Power iteration with two-sided bounds for the transverse-field Ising model on a bow tie

The bonds ⟨ij⟩ are 1–2, 1–3, 2–3, 3–4, 3–5, 4–5. With Pauli matrices, H = Σ J ZᵢZⱼ − Σ h Xᵢ. Enclose the lowest eigenvalue E₀ for
  (a) J = 2; h = 3
  (b) J = 1; h = 2
  (c) J = −1; h = 2

Bounds are rounded outwards (lower ones down, upper ones up). Percentages come from the rounded numbers as printed.

(a) No off-diagonal element is positive, so by Perron–Frobenius some ground state is nonnegative and has every symmetry. Up to the site permutations (1 4 2 5) and (1 2), and flipping all spins, the amplitudes (with their weights) are ψ₁ on ↑↑↑↑↑ (2), ψ₂ on ↓↑↑↑↑ (8), ψ₃ on ↑↑↓↑↑ (2), ψ₄ on ↓↓↑↑↑ (4), ψ₅ on ↓↑↓↑↑ (8), ψ₆ on ↓↑↑↓↑ (8). The weight w counts the configurations that share an amplitude. H is symmetric for the squared norm Σ wψ², and ⟨H⟩ = Σ wψ(Hψ)/Σ wψ². On the amplitudes, H acts as
  (Hψ)₁ = 12ψ₁ − 12ψ₂ − 3ψ₃
  (Hψ)₂ = −3ψ₁ + 4ψ₂ − 3ψ₄ − 3ψ₅ − 6ψ₆
  (Hψ)₃ = −3ψ₁ − 4ψ₃ − 12ψ₅
  (Hψ)₄ = −6ψ₂ + ψ₄ − 6ψ₅
  (Hψ)₅ = −3ψ₂ − 3ψ₃ − 3ψ₄ − 4ψ₅ − 6ψ₆
  (Hψ)₆ = −6ψ₂ − 6ψ₅ − 7ψ₆

For any positive ψ, E₀ lies between the least and the greatest ratio Hψ/ψ (Collatz–Wielandt), taken entry by entry. A well-chosen constant minus H amplifies the ground state, at least for the first few steps. Apply 8 − H repeatedly, removing common factors. Each row gives valid bounds, rounded outwards, with the first entry that sets each, and the best are kept:
ψ | Hψ | least ratio | greatest ratio
(1, 1, 1, 1, 1, 1) | (−3, −11, −19, −11, −19, −19) | −19.0000 (ψ₃) | −3.0000 (ψ₁)
(11, 19, 27, 19, 27, 27) | (−177, −257, −465, −257, −465, −465) | −17.2223 (ψ₃) | −13.5263 (ψ₂)
(265, 409, 681, 409, 681, 681) | (−3771, −6515, −11691, −6131, −11307, −11307) | −17.1675 (ψ₃) | −14.2301 (ψ₁)
The last ψ has ⟨H⟩ = −172470240/10495520 ≤ −16.4327.

Hence −17.1675 ≤ E₀ ≤ −16.4327, a gap of 5.9% of the trial energy's depth below the best unsymmetrized configuration (at −4). Numerically (uncertified) E₀ ≈ −16.4514, so the lower bound has 97% of the slack.

(b) Now
  (Hψ)₁ = 6ψ₁ − 8ψ₂ − 2ψ₃
  (Hψ)₂ = −2ψ₁ + 2ψ₂ − 2ψ₄ − 2ψ₅ − 4ψ₆
  (Hψ)₃ = −2ψ₁ − 2ψ₃ − 8ψ₅
  (Hψ)₄ = −4ψ₂ − 4ψ₅
  (Hψ)₅ = −2ψ₂ − 2ψ₃ − 2ψ₄ − 2ψ₅ − 4ψ₆
  (Hψ)₆ = −4ψ₂ − 4ψ₅ − 4ψ₆

Apply 4 − H repeatedly:
ψ | Hψ | least ratio | greatest ratio
(1, 1, 1, 1, 1, 1) | (−4, −8, −12, −8, −12, −12) | −12.0000 (ψ₃) | −4.0000 (ψ₁)
(2, 3, 4, 3, 4, 4) | (−20, −28, −44, −28, −44, −44) | −11.0000 (ψ₃) | −9.3333 (ψ₂)
(7, 10, 15, 10, 15, 15) | (−68, −104, −164, −100, −160, −160) | −10.9334 (ψ₃) | −9.7142 (ψ₁)
(24, 36, 56, 35, 55, 55) | (−256, −376, −600, −364, −584, −584) | −10.7143 (ψ₃) | −10.4000 (ψ₄)
(88, 130, 206, 126, 201, 201) | (−924, −1374, −2196, −1324, −2130, −2128) | −10.6602 (ψ₃) | −10.5000 (ψ₁)
The last ψ has ⟨H⟩ = −10010496/945480 ≤ −10.5877.

Hence −10.6602 ≤ E₀ ≤ −10.5877, a gap of 0.84% of the trial energy's depth below the best unsymmetrized configuration (at −2). Numerically E₀ ≈ −10.5879, so the lower bound has over 99% of the slack.

(c) Now
  (Hψ)₁ = −6ψ₁ − 8ψ₂ − 2ψ₃
  (Hψ)₂ = −2ψ₁ − 2ψ₂ − 2ψ₄ − 2ψ₅ − 4ψ₆
  (Hψ)₃ = −2ψ₁ + 2ψ₃ − 8ψ₅
  (Hψ)₄ = −4ψ₂ − 4ψ₄ − 4ψ₅
  (Hψ)₅ = −2ψ₂ − 2ψ₃ − 2ψ₄ + 2ψ₅ − 4ψ₆
  (Hψ)₆ = −4ψ₂ − 4ψ₅

Apply −2 − H repeatedly:
ψ | Hψ | least ratio | greatest ratio
(1, 1, 1, 1, 1, 1) | (−16, −12, −8, −12, −8, −8) | −16.0000 (ψ₁) | −8.0000 (ψ₃)
(7, 5, 3, 5, 3, 3) | (−88, −52, −32, −52, −32, −32) | −12.5715 (ψ₁) | −10.4000 (ψ₂)
(37, 21, 13, 21, 13, 13) | (−416, −236, −152, −220, −136, −136) | −11.6924 (ψ₃) | −10.4615 (ψ₅)
(171, 97, 63, 89, 55, 55) | (−1928, −1044, −656, −964, −608, −608) | −11.2749 (ψ₁) | −10.4126 (ψ₃)
(793, 425, 265, 393, 249, 249) | (−8688, −4716, −3048, −4268, −2664, −2696) | −11.5019 (ψ₃) | −10.6987 (ψ₅)
The last ψ has ⟨H⟩ = −48815424/4452960 ≤ −10.9624.

Hence −11.2749 ≤ E₀ ≤ −10.9624, a gap of 6.3% of the trial energy's depth below the best unsymmetrized configuration (at −6). Numerically E₀ ≈ −10.9645, so the lower bound has over 99% of the slack.